Barta's bound for the XY model on a tetrahedron with a site inserted in each edge

For 10 spins 1/2, H = Σ (SᵢˣSⱼˣ + SᵢʸSⱼʸ) over 12 bonds: 1–5, 1–6, 1–7, 2–5, 2–8, 2–9, 3–6, 3–8, 3–10, 4–7, 4–9, 4–10. Bound the lowest energy E with total Sᶻ = 0, and the step from E to the lowest energy with Sᶻ = 1.

Bounds are rounded outwards (lower ones down, upper ones up) unless marked “about”. Errors and the step's range come from the printed bounds.

Rotating the sublattice {1,2,3,4} by π about z (Marshall) makes every exchange element −1/2, so E ≥ min Hψ/ψ for any ψ > 0 on the 252 configurations with 5 spins down. If a counts antiparallel bonds, ψ = 1 has Hψ/ψ = −0.5a. As a is at most 10 and averages 12×2×5×5/(10×9) = 20/3, −5 ≤ E ≤ −3.333.

Take ψ = tᵃ with t = 1.13. Exchanging an antiparallel bond's spins adds −½t^(the change in a) to the diagonal energy. The worst configuration at each a:
a | configurations | down spins of the worst | Hψ/ψ
10 | 12 | {1…5} | −½(4t⁻¹ + 6t⁻³) ≥ −3.850
9 | 24 | {2…6} | −½(2t + 5t⁻¹ + 2t⁻³) ≥ −4.036
8 | 36 | {3,4,5,7,8} | −½(4t + 4t⁻¹) ≥ −4.030
7 | 72 | {1,2,3,7,8} | −½(t³ + 2t + 4t⁻¹) ≥ −3.622
6 | 48 | {1,3,5,7,8} | −½(t³ + 4t + t⁻¹) ≥ −3.424
5 | 24 | {1,2,3,5,6} | −½(t³ + 2t + 2t⁻¹) ≥ −2.737
4 | 36 | {1,2,5,7,8} | −½(4t³) ≥ −2.886
So E ≥ −4.036. Raising t worsens the row a = 8, and lowering it a = 9. Numerically, those values of a hold 23% and 22% of the true state's weight.

For comparison, a star of d bonds with Sᶻ = m has its lowest level at −Δ/4 − ½√((d+1)²/4 + (Δ² − 1)m²) if |m| ≤ (d − 1)/2, where Δ = 0 is the zz coupling. Its polarized states, at Δd/4, lie higher. H is the sum of the stars of 3 bonds around {1,2,3,4}, with the minima −4/4, so E ≥ −4×1 = −4.

The eigenvector certifies −3.65098 ≤ E ≤ −3.65097. Barta's and Rayleigh's bounds, each optimized, with parameters counted after symmetry and errors relative to that upper end:
  tᵃ (1 parameter): −4.031 (10%) and −3.623 (0.77%)
  + pairs at distance 2 (3 parameters): −3.683 (0.88%) and −3.65080 (0.0047%)
  + all pairs (3 parameters): −3.683 (0.88%) and −3.65080 (0.0047%)
Rayleigh's best t is about 1.231, and at its unrounded value Barta's bound is about −4.09.

With 4 spins down, such functions give [−3.592, −3.5071]. So by them alone the step lies between −3.592 + 3.6508 = 0.0588 and −3.5071 + 3.683 = 0.1759. That sector's eigenvector certifies [−3.51243, −3.51242], and the two eigenvectors narrow the difference to [0.13854, 0.13856].